An expectation value from energy bounds for a cosh-type well in four-dimensional hyperbolic space

(a) A particle in four-dimensional hyperbolic space of curvature −1 has H = −∇² + V with V = 2 cosh⁴r + cosh²r (ħ²/2m = 1), where r is the distance from a fixed point. E₀ is its lowest energy. Enclose ⟨sech²r⟩₀, the average in the eigenstate of energy E₀.
(b) As in (a), with V = 2 cosh⁴r + 9 cosh²r.

Bounds are rounded outwards (lower ones down, upper ones up). Gaps and percentages come from the rounded numbers as printed.

(a) The ground state has no node, so work among radial states. Here ∇²ψ = ψ″ + 3ψ′ coth r, with weight sinh³r. Put y = sech²r ∈ (0, 1], so that y′ = −2y tanh r, tanh²r = 1 − y and V = 2/y² + 1/y.

If H + λO ≥ e, then E₀ + λ⟨O⟩₀ ≥ e. With an upper bound on E₀, each sign of λ bounds ⟨O⟩₀ from one side. Here O = y. Take ψ = (1 − 2y/3)φ with φ = sech⁷r, so that ψ′/φ = (6y − 7) tanh r. Averaging over the normalized φ², ⟨yⁿ⁺¹⟩/⟨yⁿ⟩ = (2n + 11)/(2n + 15), so ⟨1/y²⟩ = 143/63, ⟨1/y⟩ = 13/9, ⟨y⟩ = 11/15, ⟨y²⟩ = 143/255 and ⟨y³⟩ = 143/323. Then
  norm = ⟨1 − 4y/3 + 4y²/9⟩ = 1 − 44/45 + 572/2295 = 623/2295
  kinetic = ⟨49 − 133y + 120y² − 36y³⟩ = 49 − 1463/15 + 1144/17 − 5148/323 = 13676/4845
  potential = ⟨2/y² − 5/(3y) − 4/9 + 4y/9⟩ = 286/63 − 65/27 − 4/9 + 44/135 = 1903/945
and E₀ ≤ (13676/4845 + 1903/945)/(623/2295) < 17.82. That decimal is used below.

For real W(r), integrating ‖ψ′ + Wψ‖² by parts gives H = A†A + U, with A = d/dr + W and U = V + div W − W², where div W = W′ + 3W coth r. As A†A ≥ 0, H ≥ inf U, and a number lies under U if the difference can be written with no negative term.

With λ = 14, V becomes 2/y² + 1/y + 14y. For W = (7/(5y) + 13/5 − 17y/10) tanh r,
  div W = 7/y + 32/5 + 9y/10 − 51y²/10 and W² = 49/(25y²) + 133/(25y) − 132/25 − 271y/25 + 1173y²/100 − 289y³/100
  U = 1/(25y²) + 67/(25y) + 292/25 + 1287y/50 − 1683y²/100 + 289y³/100
  y²(U − 157/6) = 1/25 + 67y/25 − 2173y²/150 + 1287y³/50 − 1683y⁴/100 + 289y⁵/100 = (y − 1/2)²[y(1 − y)(221/20 − 289y/100) + 11y/400 + 91/1200] + (101/4800 − 13y/960) ≥ 0
so H + 14O ≥ 157/6 > 26.166. Hence ⟨O⟩₀ ≥ (157/6 − 17.82)/14 = 313/525 > 0.596.

With λ = −14, V becomes 2/y² + 1/y − 14y. For W = (141/(100y) + 17/5) tanh r,
  div W = 141/(20y) + 879/100 + 17y/5 and W² = 19881/(10000y²) + 75999/(10000y) + 493/250 − 289y/25
  U = 119/(10000y²) + 4501/(10000y) + 3409/500 + 24y/25
  y²(U − 163/20) = 119/10000 + 4501y/10000 − 333y²/250 + 24y³/25 = (y − 7/10)²(3/250 + 24y/25) + (301/50000 − 7y/2000) ≥ 0
so H − 14O ≥ 163/20 = 8.15. Hence ⟨O⟩₀ ≤ (163/20 − 17.82)/(−14) = 967/1400 < 0.691.

So 0.596 ≤ ⟨sech²r⟩₀ ≤ 0.691, a gap of 58% of the observable's standard deviation (0.163). Numerically (uncertified) ⟨sech²r⟩₀ ≈ 0.6506. On the same scale the lower bound misses it by 33%, and the upper by 25%.

(b) Put y = sech²r ∈ (0, 1], so that y′ = −2y tanh r, tanh²r = 1 − y and V = 2/y² + 9/y.

Take ψ = (1 − 3y/4)φ with φ = (sech r)^(17/2), so that ψ′/φ = (63y/8 − 17/2) tanh r. Averaging over the normalized φ², ⟨yⁿ⁺¹⟩/⟨yⁿ⟩ = (n + 7)/(n + 9), so ⟨1/y²⟩ = 28/15, ⟨1/y⟩ = 4/3, ⟨y⟩ = 7/9, ⟨y²⟩ = 28/45 and ⟨y³⟩ = 28/55. Then
  norm = ⟨1 − 3y/2 + 9y²/16⟩ = 1 − 7/6 + 7/20 = 11/60
  kinetic = ⟨289/4 − 1649y/8 + 12537y²/64 − 3969y³/64⟩ = 289/4 − 11543/72 + 9751/80 − 27783/880 = 1112/495
  potential = ⟨2/y² + 6/y − 99/8 + 81y/16⟩ = 56/15 + 8 − 99/8 + 63/16 = 791/240
and E₀ ≤ (1112/495 + 791/240)/(11/60) = 43895/1452 < 30.231. That decimal is used below.

With λ = 8, V becomes 2/y² + 9/y + 8y. For W = (11/(8y) + 9/2 − 7y/4) tanh r,
  div W = 55/(8y) + 97/8 + 11y/4 − 21y²/4 and W² = 121/(64y²) + 671/(64y) + 49/16 − 499y/16 + 301y²/16 − 49y³/16
  U = 7/(64y²) + 345/(64y) + 145/16 + 671y/16 − 385y²/16 + 49y³/16
  y²(U − 71/2) = 7/64 + 345y/64 − 423y²/16 + 671y³/16 − 385y⁴/16 + 49y⁵/16 = (1 − y)[y(y − 7/12)²(1673/96 − 49y/16) + (335/768)(y − 1/2)² + 1/3072 + 85y/13824] ≥ 0
so H + 8O ≥ 71/2 = 35.5. Hence ⟨O⟩₀ ≥ (71/2 − 30.231)/8 = 5269/8000 > 0.658.

With λ = −8, V becomes 2/y² + 9/y − 8y. For W = (7/(5y) + 49/10 − 24y/25) tanh r,
  div W = 7/y + 133/10 + 197y/50 − 72y²/25 and W² = 49/(25y²) + 294/(25y) + 3801/500 − 3073y/100 + 6456y²/625 − 576y³/625
  U = 1/(25y²) + 106/(25y) + 2849/500 + 2667y/100 − 8256y²/625 + 576y³/625
  y²(U − 389/16) = 1/25 + 106y/25 − 37229y²/2000 + 2667y³/100 − 8256y⁴/625 + 576y⁵/625 = (y − 5/8)²[y(1 − y)(1392/125 − 576y/625) + 51y/500 + 9/500] + (1/8)(y − 163/320)² + 439/819200 ≥ 0
so H − 8O ≥ 389/16 > 24.312. Hence ⟨O⟩₀ ≤ (389/16 − 30.231)/(−8) = 11837/16000 < 0.740.

So 0.658 ≤ ⟨sech²r⟩₀ ≤ 0.740, a gap of 55% of the observable's standard deviation (0.149). Numerically (uncertified) ⟨sech²r⟩₀ ≈ 0.7044. On the same scale the lower bound misses it by 31%, and the upper by 24%.